The best order of 7 unequal parallel dipoles on a ring

7 classical particles move on a circle of radius 1: 5 of kind A (moment q = 1) and 2 of kind B (moment q = 9). A pair at chord distance r adds qq′/r³. Find the order in the ground state, and enclose its energy E₀.

Bounds, including the cost of other orders, are rounded outwards (lower ones down, upper ones up), and the closest rival's energy down and its slack up. Percentages come from the printed bounds.

Clusters first. Each pair is best off diametrically opposite, which gives AA 10 × 0.125, AB 10 × 1.125, BB 1 × 10.125. So E₀ ≥ 22.625. The sum of a triple's three such pair energies has the minimum (certified as below) AAA 0.577 (×10), AAB 3.181 (×20), ABB 15.601 (×5). Each pair lies in 5 triples, and dividing the total by 5 gives E₀ ≥ 29.47. The 35 clusters of 4, divided by 10, give 37.11. The 21 clusters of 5, divided by 10, give 46.58.

In a fixed cyclic order a pair's angle θ stays between 0 and 2π, and with r = 2 sin(θ/2) its energy has a second derivative of at least (3/32)qq′. Under shifts δ with Σqδ = 0, the pairs' Taylor terms ½ × (3/32)qq′(δ − δ′)² add up to (69/64)Σqδ², as Σq = 23. So trial angles with net torques G (per radian) bound their whole order by E ≥ E_trial − Σ (16/69)G²/q. Take AAABAAB at 0, 36.4, 72.8, 134.8, 197.6, 235.2, 298.1 degrees. For each later particle, a row gives the distance, the pair energy and the torque on that particle, each calculated from the angles.
A₁ | 0.625, 4.1025, 18.717 | 1.187, 0.59817, 1.217 | 1.846, 1.42972, 0.893 | 1.976, 0.12952, −0.03 | 1.772, 0.1796, −0.141 | 1.029, 8.27044, −20.687
A₂ | 0.625, 4.1025, 18.717 | 1.514, 2.59342, 3.358 | 1.973, 0.13017, 0.032 | 1.973, 0.13017, −0.032 | 1.513, 2.5993, −3.371
A₃ | 1.03, 8.23445, 20.557 | 1.772, 0.1796, 0.141 | 1.976, 0.12952, 0.03 | 1.846, 1.43128, −0.896
B₄ | 1.042, 7.95454, 19.547 | 1.537, 2.48078, 3.1 | 1.979, 10.45394, 2.302
A₅ | 0.645, 3.7348, 16.456 | 1.538, 2.47538, 3.088
A₆ | 1.044, 7.92053, 19.426
particle | G | slack
A₁ | 0.031 | 0.000223
A₂ | 0.013 | 3.92×10⁻⁵
A₃ | 0.102 | 0.00241
B₄ | −0.141 | 0.000512
A₅ | 0.146 | 0.00494
A₆ | −0.013 | 3.92×10⁻⁵
B₇ | −0.138 | 0.000491
The rows' pair energies sum to 14.70995 + 9.55556 + 9.97485 + 20.88926 + 6.21018 + 7.92053. The minimum for AAABAAB is therefore in [69.2516, 69.2604].

trial for AAABAAB | lower | upper | gap/E₀
equal spacing | −1167 | 84 | 1800%
equilibrium rounded to 5° | 0.4 | 70 | 100%
equilibrium rounded to 1° | 67.0 | 69.3 | 3.3%
equilibrium rounded to 0.1° | 69.2516 | 69.2604 | 0.013%
Measured from the final upper bound, the cluster bounds leave 67%, 57%, 46% and 33%.

The closest rival, AAAABAB, taken at 0, 35.8, 71.1, 107, 168.3, 233.5, 298.7, has the torques −0.144, 0.125, 0.12, −0.083, −0.09, −0.0002, 0.073, so it can't go below its energy less its slack, 70.643 − 0.014 = 70.629. Certifying all 3 orders (up to rotation and reflection) at their equilibria, in interval arithmetic, took under 0.01 s.
rank | order | spacings, each to the nearest degree | E, at least
1 | AAABAAB | 36, 36, 62, 63, 38, 63, 62 | 69.2601
2 | AAAABAB | 36, 35, 36, 61, 65, 65, 61 | 70.64
3 | AAAAABB | 35, 34, 34, 35, 60, 100, 60 | 74.83
The first equilibrium's energy is at most 69.2602. So 69.2601 ≤ E₀ ≤ 69.2602, and the ground state is AAABAAB. Any inequivalent order costs at least 1.3 more, about 1.9% of E₀.